Moment hierarchy for a compass-type model on the line graph of the sodalite net, K = (1, 1, 1)

Spins 1/2 with Pauli matrices σ = (X, Y, Z) sit on the infinite line graph of the sodalite net (a site on each of its bonds, with two sites joined if those bonds meet). Its 3D cell has twelve sites (A1 to A12), and A11(1,0,0) is A11 shifted by (1,0,0) cells. Each cell's 36 bonds form three symmetry classes:
class 1, K₁ = 1: x-bonds A1–A4, A1–A11(1,0,0), A2–A3, A2–A12(0,1,0), A3–A12, A4–A11, A5–A9, A5–A10, A6–A7, A6–A8, A7–A8(1,1,1), A9–A10(0,0,1) (making chains)
class 2, K₂ = 1: y-bonds A1–A2, A1–A7(0,0,−1), A2–A7, A3–A6, A3–A9(1,0,0), A4–A10, A4–A12(0,1,0), A5–A8, A5–A11, A6–A9, A8–A11(0,−1,0), A10–A12(−1,0,−1) (making chains)
class 3, K₃ = 1: y-bonds A1–A8(1,1,0), A1–A12(0,1,0), A2–A4, A2–A6, A3–A7, A3–A10(1,0,1), A4–A5, A5–A6, A7–A11(1,0,1), A8–A9, A9–A12(−1,0,0), A10–A11 (making squares)
H = Σ K σᵞᵢσᵞⱼ counts each bond once. Here γ is the bond's own axis. Bound the ground-state energy per site, e.

Bounds and proved ranges are rounded outwards (lower ends down, upper ends up). Gaps and percentages come from the printed numbers.

Let k₁, k₂, k₃ be the means of ⟨σᵞσᵞ⟩ over each class. Then e = k₁ + k₂ + k₃. Squares give a first bound. Products are symmetrized, so that anticommuting strings cancel, and a string outside H is bounded by ±1.
Call A1 site 0 and A4, A11(1,0,0), A2, A7(0,0,−1), A12(0,1,0), A8(1,1,0) sites 1 to 6, with T₁ = X₀X₁+X₀X₂, T₂ = Y₀Y₃+Y₀Y₄ and T₃ = Y₀Y₅+Y₀Y₆. For V = 4.5 + T₁ + T₂ + T₃,
  0 ≤ V² = 20.25 + 9T₁ + 9T₂ + 9T₃ + T₁² + 2T₁T₂ + 2T₁T₃ + T₂² + 2T₂T₃ + T₃².
On average T₁ = 2k₁, T₂ = 2k₂, T₃ = 2k₃, T₁² ≤ 4, T₁T₂ = 0, T₁T₃ = 0, T₂² ≤ 4, T₂T₃ ≤ 4 and T₃² ≤ 4, so 18k₁ + 18k₂ + 18k₃ ≥ −40.25.
Multiplying by 1/18 gives e ≥ −2.2362.

Any state bounds e from above. These repeat a unit along the given cell vectors, perhaps with commuting or disjoint gates on top, so that interval arithmetic can evaluate them on the infinite lattice.
optimized unit | repeated by | e ≤
24 unentangled spins | (1,1,2) (1,0,0) (0,1,0) | −1.6666
24 spins with 72 commuting gates exp(−iθSᶻSᶻ), one a bond, in local axes | (1,1,2) (1,0,0) (0,1,0) | −1.7450
two 12-site clusters | (1,1,2) (1,0,0) (0,1,0) | −1.7160
two 12-site clusters joined by four 4-site gates | (1,1,2) (1,0,0) (0,1,0) | −1.7466

The matrix ⟨P†Q⟩ over any list of operators is positive semidefinite in every state. A ground state averaged over symmetries keeps its energy, so entries can be equated under translations and 24 point operations, and many vanish or coincide by spin symmetries and time reversal. Optimizing over the remaining entries, or moments, is a semidefinite program, whose dual certificate is verified in interval arithmetic. The list is centred on A1, with 1 included, and reach is the sum of an operator's sites' distances from the centre, in bonds. For example, with A1, A4, A2, A12(0,1,0) as sites 0 to 3, the matrix's real part includes
P \ Q | X₀ | X₁ | iZ₀Y₂ | iZ₀Y₃
X₀ | 1 | k₁ | k₂ | k₃
X₁ | k₁ | 1 | 0 | 0
iZ₀Y₂ | k₂ | 0 | 1 | ⟨Y₂Y₃⟩
iZ₀Y₃ | k₃ | 0 | ⟨Y₂Y₃⟩ | 1

rung | operators added (how many) | moments | e ≥ | relative gap to −1.7466 | uncertified k₁, k₂, k₃ | seconds
1 | X, Y, Z to reach 1 (21); H's own bond strings to reach 1 (6) | 13 | −2.2361 | 28% | −0.45, −0.89, −0.89 | <0.1
2 | X, Y, Z to reach 3 (186); H's own bond strings to reach 3 (30) | 222 | −2.1188 | 21% | −0.48, −0.77, −0.88 | 0.1
3 | other Pauli strings on bonds to reach 2 (96) | 316 | −1.9534 | 12% | −0.19, −0.82, −0.95 | 0.1
4 | products of spins two steps apart to reach 2 (234) | 714 | −1.8532 | 6.1% | −0.23, −0.71, −0.92 | 0.4
5 | three-spin products to reach 2 (405) | 1339 | −1.8410 | 5.4% | −0.20, −0.71, −0.93 | 1
6 | other Pauli strings on bonds to reach 6 (1136); three-spin products to reach 3 (945) | 4211 | −1.7729 | 1.5% | −0.24, −0.64, −0.90 | 20
Three-spin products live on connected triples.

Starting from rung 5's −1.8410, each group of operators is either dropped or extended by one shell, and the extensions' gains were used to choose rung 6:
operators | e ≥ if dropped | next reach (how many) | moments | e ≥ if extended
X, Y, Z | −1.8465 | 4 (378) | 2571 | −1.8394
H's own bond strings | −1.8443 | 4 (50) | 1620 | −1.8404
other Pauli strings on bonds | −1.8460 | 3 (240) | 1493 | −1.8375
products of spins two steps apart | −1.8469 | 3 (594) | 2338 | −1.8377
three-spin products | −1.8532 | 3 (945) | 2432 | −1.8347
Dropping three-spin products costs most, 0.0122 or 13% of that rung's gap. Of the extensions that were run, that of three-spin products gains most, 0.0063 or 6.7% of that rung's gap. Adding other Pauli strings on bonds gained 0.1654 at first, but only 0.005 of that is lost by dropping them now.

Rung 6 raises the −2.2362 worked out above to −1.7729, with a separate certificate that isn't printed. So −1.7729 ≤ e ≤ −1.7466, which is 0.0800 to 0.1063 below the unentangled state's −1.6666. Diagonalizing 12 sites with periods (1,0,0) (0,1,0) (0,0,1) gives an uncertified −1.1345, which the upper bound rules out for the infinite lattice. Minimizing and maximizing a mean under rung 5 and e ≤ −1.7466 bounds it too.
symmetry-averaged mean | rung 6, uncertified | best trial state | proved range
k₁ | −0.238 | −0.160 | −0.460 to 0.004
k₂ | −0.638 | −0.641 | −0.824 to −0.557
k₃ | −0.896 | −0.946 | ≤ −0.667

At other values of K₃, rung 5 and a state with commuting gates, its repeating unit and angles chosen afresh for each row, give these bounds, beside the rung's uncertified means:
K₃ | e ≥ | e ≤ | relative gap | k₁ | k₂ | k₃
0.25 | −1.2884 | −1.1959 | 7.7% | −0.45 | −0.74 | −0.39
0.5 | −1.4128 | −1.2835 | 10% | −0.37 | −0.71 | −0.65
0.75 | −1.6143 | −1.5104 | 6.9% | −0.26 | −0.69 | −0.88
1.25 | −2.0759 | −1.9840 | 4.6% | −0.17 | −0.72 | −0.95
1.5 | −2.3153 | −2.2258 | 4.0% | −0.14 | −0.73 | −0.96
2 | −2.8011 | −2.7143 | 3.2% | −0.11 | −0.74 | −0.98